# Squares that vanish on the high-spin state: the three half-filled orbitals of CrCl at 1.90 Å, taken as a quartet

CrCl, with its nuclei 1.90 Å apart along z. We keep 3 electrons in 3 localized ROHF/def2-SVP orbitals of the quartet, and freeze the other 38. Half filled in the mean field: 1 = dx²−y²(Cr), 2 = dyz(Cr), 3 = dxy(Cr).

H = Σ h_pq E_pq + ½ Σ (pq|rs) (E_pq E_rs − δ_qr E_ps), where E_pq = a†_p↑ a_q↑ + a†_p↓ a_q↓. It is defined by these rounded integrals, in millihartree, with h_pq = h_qp and (pq|rs) = (qp|rs) = (rs|pq). Any others are zero.
h11 = −1865, h22 = −1823, h33 = −1879
(11|11) = 761, (11|22) = 705, (11|33) = 737, (22|22) = 757, (22|33) = 709, (33|33) = 780
(12|12) = 29, (13|13) = 17, (23|23) = 29

Proved bounds are rounded outwards. Means, estimates and other approximate numbers below are rounded one at a time, so a list of them can miss its exact total in the last digit, and one that shows as zero may just be small.

The determinant |↑↑↑⟩, with every spin up, is the only one with its spin, so it is an exact eigenstate. Its energy is E₀ = −1865 − 1823 − 1879 + 705 + 737 + 709 − 29 − 17 − 29 = −3491. Is it the lowest state of 3 electrons, and by how much? The aim is to decide that by writing H − E₀ as a sum of squares |A|² = A†A with nothing left over.

Diagonalizing in floating point finds no lower state, so try to prove that there is none.

## Which squares can appear

The squares must add up to zero in this state, so each A must annihilate it. Write E12 for E_pq with p = 1 and q = 2, n1 = E11 and T12 = E12 + E21. The state has no singlet pair to remove and no room to add one, so P_pp = a_p↓ a_p↑ and P_pq = a_q↓ a_p↑ + a_p↓ a_q↑ annihilate it, and so do their adjoints. No electron can move either, so E_pq − δ_pq annihilates it too. Operators that remove a triplet pair don't, so the repulsion of triplet pairs has to be disposed of in some other way. Between the pairs pq and rs it is (pr|qs) − (ps|qr), with the lower triangle
12: 676
13: 0, 720
23: 0, 0, 680

## Cancelling the triplet repulsion

Each electron has two partners, so for any symmetric matrix λ we may subtract λ(1) + λ(2) from the repulsion of every pair if we add 2 λ to h. With three orbitals, λ has just as many elements as the triplet matrix, and cancels it exactly. The diagonal needs λ_pp + λ_qq = (pp|qq) − (pq|pq), and the rest λ_pq = (pq|rr) − (pr|rq), where r is the third orbital:
λ11 = 358, λ22 = 318, λ33 = 362

What remains is H − E₀ = Σ M_xy P_x†P_y + f. Between the pairs pq and rs, M is half of (pr|qs) + (ps|qr) for the shifted repulsion:
P11: 45
P22: 29, 121
P33: 17, 29, 56
P12: 0, 0, 0, 29
P13: 0, 0, 0, 0, 17
P23: 0, 0, 0, 0, 0, 29
The one-electron part f vanishes in the high-spin state. With its highest level taken as zero, it is
f = 44 − 38 n2 − 6 n3

## Paying for the one-electron part

Let N_s = Σ |P_pp|² + ½ Σ_{p<q} |P_pq|² count the singlet pairs. It equals (3.75 − S(S + 1))/2 for total spin S, and so does the same sum for the adjoints. Call the margin of a matrix the largest γ for which its quadratic form is still a sum of squares after subtracting γ N_s. It is the lowest eigenvalue between normalized pairs, which we round down and check exactly. M has the margin 31.7, but f favours pairing the electrons in its lowest eigenvectors, and has to be paid for first.

The squares of the adjoints supply one-electron terms. For different p, q and r,
P_pp P_pp† − P_pp† P_pp = 1 − n_p
P_pq P_pq† − P_pq† P_pq = 2 − n_p − n_q
P_pq P_pp† − P_pp† P_pq = −E_pq
P_rq P_rp† − P_rp† P_rq = −E_pq
So look for a symmetric Q with Σ Q_xy (P_y P_x† − P_x† P_y) = f, up to a multiple of the fixed number of electrons. Then what remains is Σ Q_xy P_y P_x† + Σ (M − Q)_xy P_x†P_y. The simplest solution pays for each level with its own P_pp, and for each hop with the P_pp of the lower of its two orbitals:
Q(P22, P22) = 38, Q(P33, P33) = 6
Q has the margin 0 and M − Q has 29, so H − E₀ ≥ 29 N_s.

There are more unknowns than equations, so the other pairs can share the load. A numerical search for the largest total margin reaches about 31.7 (computed, not proved), and its rounded Q is
Q(P11, P11) = 1, Q(P22, P22) = 32, Q(P23, P23) = 7, Q(P11, P22) = 5
Q has the margin 0 and M − Q has 31.5, so H − E₀ ≥ 31.5 N_s.

## Result

So it is proved that the multiplet with S = 3/2 is the only ground state of this Hamiltonian, as Hund's first rule would suggest, with the energy −3491 exactly, and that every other spin lies above it by at least the amount in the table. Only these orbitals take part, and they were optimized for one spin, so this doesn't settle the molecule's own spin.
The last column comes from diagonalizing in floating point, and isn't part of the proof.

| S | N_s | lower bound on its energy minus E₀ | computed |
| --- | --- | --- | --- |
| 1/2 | 1.5 | 47.25 | 62.5 |

# The same method for the three half-filled orbitals of CrCl at 2.55 Å, taken as a quartet

CrCl, with its nuclei 2.55 Å apart along z. We keep 3 electrons in 3 localized ROHF/def2-SVP orbitals of the quartet, and freeze the other 38. Half filled in the mean field: 1 = d′(Cr), 2 = dyz(Cr), 3 = dxy(Cr).

H = Σ h_pq E_pq + ½ Σ (pq|rs) (E_pq E_rs − δ_qr E_ps), where E_pq = a†_p↑ a_q↑ + a†_p↓ a_q↓. It is defined by these rounded integrals, in millihartree, with h_pq = h_qp and (pq|rs) = (qp|rs) = (rs|pq). Any others are zero.
h11 = −1785, h22 = −1775, h33 = −1787
(11|11) = 735, (11|22) = 700, (11|33) = 707, (22|22) = 750, (22|33) = 695, (33|33) = 755
(12|12) = 22, (13|13) = 20, (23|23) = 29

The determinant |↑↑↑⟩, with every spin up, is the only one with its spin, so it is an exact eigenstate. Its energy is E₀ = −1785 − 1775 − 1787 + 700 + 707 + 695 − 22 − 20 − 29 = −3316. Is it the lowest state of 3 electrons, and by how much? The aim is to decide that by writing H − E₀ as a sum of squares |A|² = A†A with nothing left over.

Diagonalizing in floating point finds no lower state, so try to prove that there is none.

## Which squares can appear

The state has no singlet pair to remove and no room to add one, so P_pp = a_p↓ a_p↑ and P_pq = a_q↓ a_p↑ + a_p↓ a_q↑ annihilate it, and so do their adjoints. Operators that remove a triplet pair don't, so the repulsion of triplet pairs has to be disposed of in some other way. Between the pairs pq and rs it is (pr|qs) − (ps|qr), with the lower triangle
12: 678
13: 0, 687
23: 0, 0, 666

## Cancelling the triplet repulsion

Each electron has two partners, so for any symmetric matrix λ we may subtract λ(1) + λ(2) from the repulsion of every pair if we add 2 λ to h. The diagonal needs λ_pp + λ_qq = (pp|qq) − (pq|pq), and the rest λ_pq = (pq|rr) − (pr|rq), where r is the third orbital:
λ11 = 349.5, λ22 = 328.5, λ33 = 337.5

What remains is H − E₀ = Σ M_xy P_x†P_y + f. Between the pairs pq and rs, M is half of (pr|qs) + (ps|qr) for the shifted repulsion:
P11: 36
P22: 22, 93
P33: 20, 29, 80
P12: 0, 0, 0, 22
P13: 0, 0, 0, 0, 20
P23: 0, 0, 0, 0, 0, 29
The one-electron part f vanishes in the high-spin state. With its highest level taken as zero, it is
f = 58 − 32 n2 − 26 n3

## Paying for the one-electron part

Let N_s = Σ |P_pp|² + ½ Σ_{p<q} |P_pq|² count the singlet pairs. It equals (3.75 − S(S + 1))/2 for total spin S, and so does the same sum for the adjoints. M has the margin 26.1, but f favours pairing the electrons in its lowest eigenvectors, and has to be paid for first.

The simplest solution pays for each level with its own P_pp, and for each hop with the P_pp of the lower of its two orbitals:
Q(P22, P22) = 32, Q(P33, P33) = 26
Q has the margin 0 and M − Q has 22.2, so H − E₀ ≥ 22.2 N_s.

A numerical search for the largest total margin reaches about 26.1 (computed, not proved), and its rounded Q is
Q(P11, P11) = 2, Q(P22, P22) = 18, Q(P33, P33) = 12, Q(P23, P23) = 16, Q(P11, P22) = 4, Q(P11, P33) = 3
Q has the margin 0 and M − Q has 25.7, so H − E₀ ≥ 25.7 N_s.

## Result

So it is proved that the multiplet with S = 3/2 is the only ground state of this Hamiltonian, as Hund's first rule would suggest, with the energy −3316 exactly, and that every other spin lies above it by at least the amount in the table. Only these orbitals take part, and they were optimized for one spin, so this doesn't settle the molecule's own spin.
The last column comes from diagonalizing in floating point, and isn't part of the proof.

| S | N_s | lower bound on its energy minus E₀ | computed |
| --- | --- | --- | --- |
| 1/2 | 1.5 | 38.55 | 62.8 |

# The same method for the three half-filled orbitals of CrCl at 3.05 Å, taken as a quartet

CrCl, with its nuclei 3.05 Å apart along z. We keep 3 electrons in 3 localized ROHF/def2-SVP orbitals of the quartet, and freeze the other 38. Half filled in the mean field: 1 = d′(Cr), 2 = dyz(Cr), 3 = dxy(Cr).

H = Σ h_pq E_pq + ½ Σ (pq|rs) (E_pq E_rs − δ_qr E_ps), where E_pq = a†_p↑ a_q↑ + a†_p↓ a_q↓. It is defined by these rounded integrals, in millihartree, with h_pq = h_qp and (pq|rs) = (qp|rs) = (rs|pq). Any others are zero.
h11 = −1798, h22 = −1788, h33 = −1785
(11|11) = 738, (11|22) = 703, (11|33) = 702, (22|22) = 748, (22|33) = 691, (33|33) = 748
(12|12) = 20, (13|13) = 21, (23|23) = 28

The determinant |↑↑↑⟩, with every spin up, is the only one with its spin, so it is an exact eigenstate. Its energy is E₀ = −1798 − 1788 − 1785 + 703 + 702 + 691 − 20 − 21 − 28 = −3344. Is it the lowest state of 3 electrons, and by how much? The aim is to decide that by writing H − E₀ as a sum of squares |A|² = A†A with nothing left over.

Diagonalizing in floating point finds no lower state, so try to prove that there is none.

## Which squares can appear

The state has no singlet pair to remove and no room to add one, so P_pp = a_p↓ a_p↑ and P_pq = a_q↓ a_p↑ + a_p↓ a_q↑ annihilate it, and so do their adjoints. Operators that remove a triplet pair don't, so the repulsion of triplet pairs has to be disposed of in some other way. Between the pairs pq and rs it is (pr|qs) − (ps|qr), with the lower triangle
12: 683
13: 0, 681
23: 0, 0, 663

## Cancelling the triplet repulsion

Each electron has two partners, so for any symmetric matrix λ we may subtract λ(1) + λ(2) from the repulsion of every pair if we add 2 λ to h. The diagonal needs λ_pp + λ_qq = (pp|qq) − (pq|pq), and the rest λ_pq = (pq|rr) − (pr|rq), where r is the third orbital:
λ11 = 350.5, λ22 = 332.5, λ33 = 330.5

What remains is H − E₀ = Σ M_xy P_x†P_y + f. Between the pairs pq and rs, M is half of (pr|qs) + (ps|qr) for the shifted repulsion:
P11: 37
P22: 20, 83
P33: 21, 28, 87
P12: 0, 0, 0, 20
P13: 0, 0, 0, 0, 21
P23: 0, 0, 0, 0, 0, 28
The one-electron part f vanishes in the high-spin state. With its highest level taken as zero, it is
f = 53 − 26 n2 − 27 n3

## Paying for the one-electron part

Let N_s = Σ |P_pp|² + ½ Σ_{p<q} |P_pq|² count the singlet pairs. It equals (3.75 − S(S + 1))/2 for total spin S, and so does the same sum for the adjoints. M has the margin 27.2, but f favours pairing the electrons in its lowest eigenvectors, and has to be paid for first.

The simplest solution pays for each level with its own P_pp, and for each hop with the P_pp of the lower of its two orbitals:
Q(P22, P22) = 26, Q(P33, P33) = 27
Q has the margin 0 and M − Q has 23.6, so H − E₀ ≥ 23.6 N_s.

A numerical search for the largest total margin reaches about 27.2 (computed, not proved), and its rounded Q is
Q(P11, P11) = 2, Q(P22, P22) = 14, Q(P33, P33) = 15, Q(P23, P23) = 14, Q(P11, P22) = 3, Q(P11, P33) = 3
Q has the margin 0 and M − Q has 26.4, so H − E₀ ≥ 26.4 N_s.

## Result

So it is proved that the multiplet with S = 3/2 is the only ground state of this Hamiltonian, as Hund's first rule would suggest, with the energy −3344 exactly, and that every other spin lies above it by at least the amount in the table. Only these orbitals take part, and they were optimized for one spin, so this doesn't settle the molecule's own spin.
The last column comes from diagonalizing in floating point, and isn't part of the proof.

| S | N_s | lower bound on its energy minus E₀ | computed |
| --- | --- | --- | --- |
| 1/2 | 1.5 | 39.6 | 61.5 |

# The same method for the four half-filled orbitals of FeF₂ with its Fe–F3 bond stretched to 3.20 Å, taken as a quintet

FeF₂, bent to 120°, with its Fe–F3 bond stretched from 1.77 to 3.20 Å. It lies in the xy plane. We keep 4 electrons in 4 localized ROHF/def2-SVP orbitals of the quintet, and freeze the other 40. Half filled in the mean field: 1 = d′(Fe), 2 = d′′(Fe), 3 = d′′′(Fe), 4 = d′′′′(Fe). Only the repulsion integrals that round to at least 3 millihartree in size are kept, and the mean field of the others is included in h.

H = Σ h_pq E_pq + ½ Σ (pq|rs) (E_pq E_rs − δ_qr E_ps), where E_pq = a†_p↑ a_q↑ + a†_p↓ a_q↓. It is defined by these rounded integrals, in millihartree, with h_pq = h_qp and (pq|rs) = (qp|rs) = (rs|pq). Any others are zero.
h11 = −3308, h22 = −3305, h33 = −3274, h44 = −3243, h23 = 10, h24 = 1, h34 = 4
(11|11) = 933, (11|22) = 867, (11|33) = 864, (11|44) = 856, (22|22) = 928, (22|33) = 865, (22|44) = 855, (33|33) = 909, (33|44) = 842, (44|44) = 930
(12|12) = 32, (13|13) = 28, (14|14) = 38, (23|23) = 27, (24|24) = 37, (34|34) = 38
(11|23) = 6, (11|24) = 11, (11|34) = 13, (22|23) = −5, (22|34) = −16, (33|23) = −5, (33|24) = −11, (44|23) = −12
(12|13) = −6, (12|14) = −5, (13|14) = −7, (23|24) = 8, (23|34) = 6, (24|34) = 3

The determinant |↑↑↑↑⟩, with every spin up, is the only one with its spin, so it is an exact eigenstate. Its energy is E₀ = −3308 − 3305 − 3274 − 3243 + 867 + 864 + 856 + 865 + 855 + 842 − 32 − 28 − 38 − 27 − 37 − 38 = −8181. Is it the lowest state of 4 electrons, and by how much? The aim is to decide that by writing H − E₀ as a sum of squares |A|² = A†A with nothing left over.

Diagonalizing in floating point finds no lower state, so try to prove that there is none.

## Which squares can appear

The state has no singlet pair to remove and no room to add one, so P_pp = a_p↓ a_p↑ and P_pq = a_q↓ a_p↑ + a_p↓ a_q↑ annihilate it, and so do their adjoints. Operators that remove a triplet pair don't, so the repulsion of triplet pairs has to be disposed of in some other way. Between the pairs pq and rs it is (pr|qs) − (ps|qr), with the lower triangle
12: 835
13: 12, 836
14: 16, 20, 818
23: 0, 0, 0, 838
24: 0, 0, 0, −24, 818
34: 0, 0, 0, 17, −15, 804

## Cancelling the triplet repulsion

Each electron has three partners, so for any symmetric matrix λ we may subtract λ(1) + λ(2) from the repulsion of every pair if we add 3 λ to h. The least-squares choice is λ = (v − tr v/6)/2, where v_pq = Σ_r ((pq|rr) − (pr|rq)) is the mean field. Rounded, it is
λ11 = 420, λ22 = 421, λ33 = 414, λ44 = 395, λ23 = −2, λ24 = −1, λ34 = −2

That leaves a much smaller triplet repulsion w,
12: −6
13: 14, 2
14: 17, 22, 3
23: 0, 0, 0, 3
24: 0, 0, 0, −22, 2
34: 0, 0, 0, 16, −13, −5
Take w_pq,rs to be antisymmetric in p, q and in r, s. Up to one-electron terms, this repulsion is ¼ Σ w_pq,rs (E_rp − δ_rp)†(E_qs − δ_qs), summed over all four indices, which is a quadratic form in operators that annihilate the state. Its lowest eigenvalue is at least −10.1, so it becomes a sum of squares when 10.1 Σ |E_pq − δ_pq|² is added. That sum is four times the number of singlet pairs, so 40.4 comes off the energy of every singlet pair. The one-electron terms, ¾ Σ w_pr,qr E_pq, are −0.75 n1 − 0.75 n2 + 0.75 T23 + 0.75 T24, and they join h.

What remains is H − E₀ ≥ Σ M_xy P_x†P_y + f. Between the pairs pq and rs, M is half of (pr|qs) + (ps|qr) for the shifted repulsion, less 40.4 on the diagonal for each P_pp and 20.2 for each P_pq, as those have the squared norm 2:
P11: 52.6
P22: 32, 45.6
P33: 28, 27, 40.6
P44: 38, 37, 38, 99.6
P12: 0, 0, 0, 0, 8.8
P13: 0, 0, 0, 0, 1, 8.8
P14: 0, 0, 0, 0, 3.5, 4, 19.3
P23: −6, −3, −3, 3, 0, 0, 0, 8.3
P24: −5, 1, 6, 1, 0, 0, 0, −3, 17.8
P34: −7, 8, 2, 2, 0, 0, 0, −2, −3.5, 15.3
The one-electron part f vanishes in the high-spin state. With its highest level taken as zero, it is
f = 53.5 − 16.75 n1 − 10.75 n2 − 26 n4 + 4.75 T23 − 1.25 T24 − 2 T34

## Paying for the one-electron part

Let N_s = Σ |P_pp|² + ½ Σ_{p<q} |P_pq|² count the singlet pairs. It equals (6 − S(S + 1))/2 for total spin S, and so does the same sum for the adjoints. M has the margin 1, but f favours pairing the electrons in its lowest eigenvectors, and has to be paid for first.

The simplest solution pays for each level with its own P_pp, and for each hop with the P_pp of the lower of its two orbitals:
Q(P11, P11) = 16.75, Q(P22, P22) = 10.75, Q(P44, P44) = 26, Q(P22, P23) = −4.75, Q(P44, P24) = 1.25, Q(P44, P34) = 2
Q has the margin −3.3 and M − Q has −9.3, so H − E₀ ≥ −12.6 N_s.

A numerical search for the largest total margin reaches about 1.0 (computed, not proved), and its rounded Q is
Q(P11, P11) = 1, Q(P22, P22) = 2, Q(P33, P33) = 0.25, Q(P44, P44) = 1.25, Q(P12, P12) = 3, Q(P14, P14) = 16, Q(P24, P24) = 9, Q(P34, P34) = 3, Q(P11, P24) = −2, Q(P11, P34) = 1, Q(P22, P23) = 0.25, Q(P22, P24) = 1.25, Q(P13, P14) = 2, Q(P24, P34) = −5
Q has the margin −0.5 and M − Q has 1, so H − E₀ ≥ 0.5 N_s.

## Result

So it is proved that the multiplet with S = 2 is the only ground state of this Hamiltonian, as Hund's first rule would suggest, with the energy −8181 exactly, and that every other spin lies above it by at least the amount in the table. Only these orbitals take part, and they were optimized for one spin, so this doesn't settle the molecule's own spin.
The last column comes from diagonalizing in floating point, and isn't part of the proof.

| S | N_s | lower bound on its energy minus E₀ | computed |
| --- | --- | --- | --- |
| 1 | 2 | 1 | 113.4 |
| 0 | 3 | 1.5 | 157.9 |